Sum-rule bounds on the frontier π polarizability of pterin

Pterin, C₆H₅N₅O, has the SMILES Nc1nc2nccnc2c(=O)[nH]1, whose order numbers its heavy atoms. It is held planar, with these (y, z) in Å: N1 (−0.97, −3.06), C2 (−0.46, −1.80), N3 (−1.27, −0.78), C4 (−0.70, 0.47), N5 (−1.55, 1.52), C6 (−1.00, 2.73), C7 (0.39, 2.94), N8 (1.24, 1.92), C9 (0.70, 0.69), C10 (1.62, −0.47), O11 (2.84, −0.46), N12 (0.92, −1.69), H on N1 (−1.98, −3.14), H on N1 (−0.40, −3.89). The other hydrogens lie on the outer bisectors, with C–H = 1.09 Å and N–H = 1.01 Å. Ĥ is the Coulomb Hamiltonian of 8 of its 14 valence π electrons (76 electrons in all are frozen) in 8 orbitals: π₄² π₅² π₆² π₇² of Hartree–Fock (RHF) in 6-31G, and the lowest 4 of the 5 virtual π combinations closest to the STO-3G space. Its rounded integrals define a finite-basis problem, not the continuum one. Energies are in Eh, with totals counted from E(RHF) = −576.974 Eh. The Fock levels are π₄ −0.465 (27% on N1), π₅ −0.443 (42% on N12), π₆ −0.423 (27% on C6), π₇ −0.329 (23% on N3), π₈ 0.123 (24% on N8), π₉ 0.152 (28% on C4), π₁₀ 0.239 (25% on C10) and π₁₁ 0.299. Percentages are uncertified weights of orbitals on atoms and, below, of vectors in excitations i → a of the RHF determinant (only the largest are listed).

ψ is the lowest of 1764 ¹A′ states (in Cs). An excited state n, at ω above it, has strength s = |⟨n|Z|ψ⟩|², where Z sums the electrons' coordinates. Bound α_zz = 2Σs/ω, and likewise α_yy, in atomic units, from the sums m_k = Σsωᵏ, which are expectation values in ψ, and a sharp floor under ω. Bounds are rounded outwards. Widths are taken from the printed bounds; other table entries, intermediate steps and diagnostics use unrounded values.

Z takes ψ into 1763 excited ¹A′ states, as 43% π₇ → π₉, 21% π₆ → π₈ and 7.6% π₆ → π₉. The lowest (74% π₇ → π₈) has ω ≥ Δ = 0.262. Both ψ and Δ come from an untimed diagonalization, and are then verified. The sums are m₀ = 9.71976, m₁ = 3.64523, m₂ = 1.46284 and m₃ = 0.657985. Putting every ω at Δ gives Unsöld's α_zz ≤ 2m₀/Δ = 19.440/0.262 ≈ 74.2. The mean is a₁ = m₁/m₀ = 0.37503, so by convexity α_zz ≥ 19.440/0.37503 ≈ 51.8. With the variance b₁² = m₂/m₀ − a₁² ≈ 0.00985, the worst case is a 2×2 matrix with elements a₁, b₁ and a* that has one level at Δ. That needs a* = 0.262 + 0.00985/(0.37503 − 0.262) ≈ 0.349, so α_zz ≤ 19.440/(0.37503 − 0.00985/0.3492) ≈ 56.1. From m₃ the true element is a₂ ≈ 0.7671, and 19.440/(0.37503 − 0.00985/0.7671) ≈ 53.67 is a lower bound again. In general the sums through m_2k fix k Lanczos steps, and α_zz = 2m₀/(a₁ − b₁²/(a₂ − b₂²/…)). As the derivatives of 1/ω alternate in sign, this is too low when cut off after a_k (Gauss), and too high when closed by the a* that puts a pole at Δ (Radau):
k | a_k | b_k | a* | α_zz ≥ | ≤ | width/middle
1 | 0.3750 | 0.09926 | 0.3492 | 51.8 | 56.1 | 8.0%
2 | 0.7671 | 0.3363 | 0.5326 | 53.67 | 54.42 | 1.4%
3 | 0.9222 | 0.4334 | 0.7442 | 54.03 | 54.22 | 0.35%
4 | 1.244 | 0.4799 | 0.7224 | 54.125 | 54.168 | 0.079%
5 | 1.415 | 0.6225 | 0.8218 | 54.143 | 54.155 | 0.022%

The 5 steps take 18 ms. At k = 2, Gauss puts the rounded strengths 9.196 at 0.351 and 0.524 at 0.791, and Radau 2.260 at 0.262, 7.305 at 0.396 and 0.155 at 1.016. The uncertified spectrum's main lines are 2.88 at 0.292 (76% π₇ → π₉), 1.32 at 0.370 (40% π₇ → π₁₀) and 2.45 at 0.379 (30% π₆ → π₉). Radau's pole at Δ gives 32% of its bound, but the real level only 0.12% of α_zz. The upper side has 35% of the unrounded slack. The oscillator strengths sum to 2m₁ = 7.29, against 8 active electrons.

Y takes ψ into 1763 excited ¹A′ states, as 27% π₇ → π₈, 20% π₅ → π₁₀ and 14% π₆ → π₉. The lowest (74% π₇ → π₈) has ω ≥ Δ = 0.262. Here m₀ = 8.245, so α_yy ≤ 16.49/0.262 ≈ 63.0, and then:
k | a_k | b_k | a* | α_yy ≥ | ≤ | width/middle
1 | 0.4327 | 0.1030 | 0.3241 | 38.1 | 41.3 | 8.1%
2 | 0.5821 | 0.3027 | 0.6171 | 39.77 | 40.39 | 1.5%
3 | 0.8730 | 0.3702 | 0.7977 | 40.16 | 40.30 | 0.35%
4 | 1.197 | 0.4942 | 0.8736 | 40.241 | 40.271 | 0.075%

By each table's last row, the difference α_zz − α_yy lies in [13.872, 13.914], and its sign is settled at k = 1. At a frequency ν < 0.262, 2/ω becomes 1/(ω − ν) + 1/(ω + ν). At k = 5, the ν² coefficient of α_zz lies in [458.8, 461.2], and α_zz(ν) in:
ν | k = 1 | k = 2 | k = 5
0.079 | [54.2, 60.0] | [56.4, 57.7] | [57.181, 57.215]
0.16 | [63.3, 78.5] | [67.4, 71.9] | [69.59, 69.91]
0.24 | [87.7, 233.3] | [99.6, 165.8] | [113, 131]